Free energy of the Blume–Emery–Griffiths model on the pyrochlore lattice

The infinite pyrochlore lattice has sites A, B, C and D in each cell (x,y,z). The bonds are A–B, A–B(−1,0,0), A–C, A–C(0,−1,0), A–D, A–D(0,0,−1), B–C, B–C(1,−1,0), B–D, B–D(1,0,−1), C–D, C–D(0,1,−1) and their translates, where a bare letter means cell 0. Each site has a spin σ = +1, 0 or −1. The Boltzmann weight has a factor (2/3)^(σᵢσⱼ) · (1/3)^(σᵢ²σⱼ²) for each bond. Z sums these weights on a box of N sites with free boundaries. Bound p = lim (ln Z)/N, which is −βf per site.

Bounds are rounded outwards (lower ones down, upper ones up). Gaps and percentages come from the printed numbers.

Give the states +, 0, − independent probabilities (2/15, 11/15, 2/15) on every site. By Gibbs–Bogoliubov, p is at least any state's entropy plus its mean log weight, here 0.76475 + (16/75) ln(1/3), so p ≥ 0.5303.

Order the sites by z, then y, then x, then letter, and write the weight as a product of one factor W per site, which depends on that site and on a few earlier ones, its shield. Summing over the last site turns its W into a number R(shield), and so on backwards, so each site multiplies Z by between min R and max R. Moving a positive factor from some sites in one W to their translates in another leaves p unchanged, and can make R more even. Each site is numbered 0, and its shield 1, 2, … is the first k of its list.
A: B(−1,0,0), C(0,−1,0), D(0,0,−1), D(0,1,−1), C(1,−1,0), D(1,0,−1), D(1,1,−1), D(−1,0,0)
B: A, C(1,−1,0), D(1,0,−1), D(0,1,−1), D(1,1,−1), C(2,−1,0), D(2,0,−1), D(1,−1,0)
C: B, A, D(0,1,−1), D(0,2,−1), D(−1,2,−1), D(1,1,−1), C(−1,0,0), D(−1,1,−1)
D: C, B, A, D(−1,0,0), D(1,−1,0), D(0,−1,0), D(1,1,−1), D(2,−1,0)
Shield states are listed up to reversing all spins.

With nothing moved, only the sites that interact with site 0 matter.
A: W = (2/3)^(σ₀σ₁ + σ₀σ₂ + σ₀σ₃) · (1/3)^(σ₀²σ₁² + σ₀²σ₂² + σ₀²σ₃²), so R(+++) = 0.011 + 1 + 0.125 = 1.136, R(++0) = R(+0+) = R(0++) = 0.049 + 1 + 0.250 = 1.299, R(++−) = R(+−+) = R(+−−) = 0.0247 + 1 + 0.0556 ≈ 1.080, R(+00) = R(0+0) = R(00+) = 0.222 + 1 + 0.500 = 1.722, R(+0−) = R(+−0) = R(0+−) = 2×0.111 + 1 = 1.222, R(000) = 3 = 3.000.
B: W = (2/3)^(σ₀σ₁ + σ₀σ₂ + σ₀σ₃) · (1/3)^(σ₀²σ₁² + σ₀²σ₂² + σ₀²σ₃²), so R(+++) = 0.011 + 1 + 0.125 = 1.136, R(++0) = R(+0+) = R(0++) = 0.049 + 1 + 0.250 = 1.299, R(++−) = R(+−+) = R(+−−) = 0.0247 + 1 + 0.0556 ≈ 1.080, R(+00) = R(0+0) = R(00+) = 0.222 + 1 + 0.500 = 1.722, R(+0−) = R(+−0) = R(0+−) = 2×0.111 + 1 = 1.222, R(000) = 3 = 3.000.
C: W = (2/3)^(σ₀σ₁ + σ₀σ₂ + σ₀σ₃) · (1/3)^(σ₀²σ₁² + σ₀²σ₂² + σ₀²σ₃²), so R(+++) = 0.011 + 1 + 0.125 = 1.136, R(++0) = R(+0+) = R(0++) = 0.049 + 1 + 0.250 = 1.299, R(++−) = R(+−+) = R(+−−) = 0.0247 + 1 + 0.0556 ≈ 1.080, R(+00) = R(0+0) = R(00+) = 0.222 + 1 + 0.500 = 1.722, R(+0−) = R(+−0) = R(0+−) = 2×0.111 + 1 = 1.222, R(000) = 3 = 3.000.
D: W = (2/3)^(σ₀σ₁ + σ₀σ₂ + σ₀σ₃) · (1/3)^(σ₀²σ₁² + σ₀²σ₂² + σ₀²σ₃²), so R(+++) = 0.011 + 1 + 0.125 = 1.136, R(++0) = R(+0+) = R(0++) = 0.049 + 1 + 0.250 = 1.299, R(++−) = R(+−+) = R(+−−) = 0.0247 + 1 + 0.0556 ≈ 1.080, R(+00) = R(0+0) = R(00+) = 0.222 + 1 + 0.500 = 1.722, R(+0−) = R(+−0) = R(0+−) = 2×0.111 + 1 = 1.222, R(000) = 3 = 3.000.
Hence, rounding outwards, 1.080 × 1.080 × 1.080 × 1.080 ≤ e^(4p) ≤ 3.000 × 3.000 × 3.000 × 3.000, and 0.076 ≤ p ≤ 1.099.

At k = 3, move factors from 2 of A to 0 of C; 3 of A to 0 of D; 1 of B to 0 of A; 2 of B to 0 of C; 3 of B to 0 of D; 3 of D to 0 of A; 1 of D to 0 of C and 2,3 of A to 0,3 of C.
A: W = (2/3)^(σ₀σ₁ + σ₀σ₂ + σ₀σ₃ − σ₂² − σ₃²) · (1/3)^(σ₀²σ₁² + σ₀²σ₂² + σ₀²σ₃²) · (5/7)^(σ₀²) · (5/6)^(σ₀²) · (3/5)^(σ₂²σ₃²), so R(+++) = 1.459, R(++0) = R(+0+) = 1.767, R(++−) = R(+−+) = R(+−−) = 0.0198 + 1.3500 + 0.0446 ≈ 1.414, R(+00) = 1.430, R(+0−) = R(+−0) = 1.698, R(0++) = 1.591, R(0+0) = R(00+) = 2.145, R(0+−) = 1.529, R(000) = 2×0.595 + 1 = 2.190.
B: W = (2/3)^(σ₀σ₁ + σ₀σ₂ + σ₀σ₃) · (1/3)^(σ₀²σ₁² + σ₀²σ₂² + σ₀²σ₃²) · (7/5)^(σ₁² + σ₂² + σ₃²), so R(+++) = 0.030 + 2.744 + 0.343 = 3.117, R(++0) = R(+0+) = R(0++) = 0.097 + 1.960 + 0.490 = 2.547, R(++−) = R(+−+) = R(+−−) = 0.068 + 2.744 + 0.152 = 2.964, R(+00) = R(0+0) = R(00+) = 0.311 + 1.400 + 0.700 = 2.411, R(+0−) = R(+−0) = R(0+−) = 2×0.218 + 1.960 = 2.396, R(000) = 3 = 3.000.
C: W = (2/3)^(σ₀² + σ₀σ₁ + σ₀σ₂ + σ₀σ₃) · (1/3)^(σ₀²σ₁² + σ₀²σ₂² + σ₀²σ₃²) · (5/7)^(2σ₀²) · (5/3)^(σ₀²σ₃²), so R(+++) = 1.077, R(++0) = 1.102, R(++−) = R(+−+) = R(+−−) = 0.014 + 1 + 0.031 = 1.045, R(+0+) = R(0++) = 1.170, R(+00) = R(0+0) = 1.246, R(+0−) = R(0+−) = 1.126, R(+−0) = 1.076, R(00+) = 1.409, R(000) = 2×0.340 + 1 = 1.680.
D: W = (2/3)^(σ₀² + σ₀σ₁ + σ₀σ₂ + σ₀σ₃) · (1/3)^(σ₀²σ₁² + σ₀²σ₂² + σ₀²σ₃²) · (5/7)^(σ₀² − σ₁²) · (6/5)^(σ₃²), so R(+++) = 1.789, R(++0) = 1.600, R(++−) = R(+−+) = R(+−−) = 1.744, R(+0+) = 1.920, R(+00) = 1.881, R(+0−) = 1.858, R(+−0) = 1.548, R(0++) = 1.371, R(0+0) = 1.344, R(0+−) = 2×0.0635 + 1.2000 = 1.327, R(00+) = 1.613, R(000) = 2×0.476 + 1 = 1.952.
Hence, rounding outwards, 1.414 × 2.395 × 1.045 × 1.326 ≤ e^(4p) ≤ 2.191 × 3.118 × 1.681 × 1.953, and 0.386 ≤ p ≤ 0.778.

Next, arbitrary moved factors are optimized for each side separately, the lower one by a local search. The upper bound is then the Markov entropy decomposition, which replaces the entropy per site by that of a site given its shield. Gaps are relative to Δ = p + 0.3662, the gain over uniformly random states, which is 0.961 at the midpoint of the best bounds.
k | shield states | p ≥ | p ≤ | gap/Δ | time
3 | 56 | 0.585 | 0.606 | 2.2% | 0.2 s
4 | 164 | 0.588 | 0.602 | 1.5% | 0.2 s
5 | 488 | 0.590 | 0.602 | 1.2% | 0.5 s
6 | 1,460 | 0.5924 | 0.5965 | 0.43% | 1 s
7 | 4,376 | 0.5932 | 0.5959 | 0.28% | 7 s
8 | 13,124 | 0.5939 | 0.5956 | 0.18% | 25 s

The Bethe approximation, 0.6076, lies 1.2% of Δ above the best upper bound. At k = 5, the upper bound is 1.099 with nothing moved, 0.717 with one-site factors and 0.602 with pairs, as with all factors.

The local distribution that attains the k = 8 upper bound has, uncertified, ⟨σᵢσⱼ⟩ = −0.020, ⟨σᵢ²σⱼ²⟩ = 0.055 and ⟨σᵢ²⟩ = 0.290, against 0, 0.071 and 0.267 in the product state. With an added weight w^(σᵢ²) for each site, the bounds on p are these.
w | product state ≥ | k = 5 ≥ | k = 5 ≤
4/5 | 0.473 | 0.5284 | 0.5381
7/8 | 0.496 | 0.552 | 0.563
10/11 | 0.505 | 0.563 | 0.574
1 | 0.530 | 0.590 | 0.602
11/10 | 0.555 | 0.617 | 0.630
8/7 | 0.565 | 0.629 | 0.641
5/4 | 0.591 | 0.656 | 0.669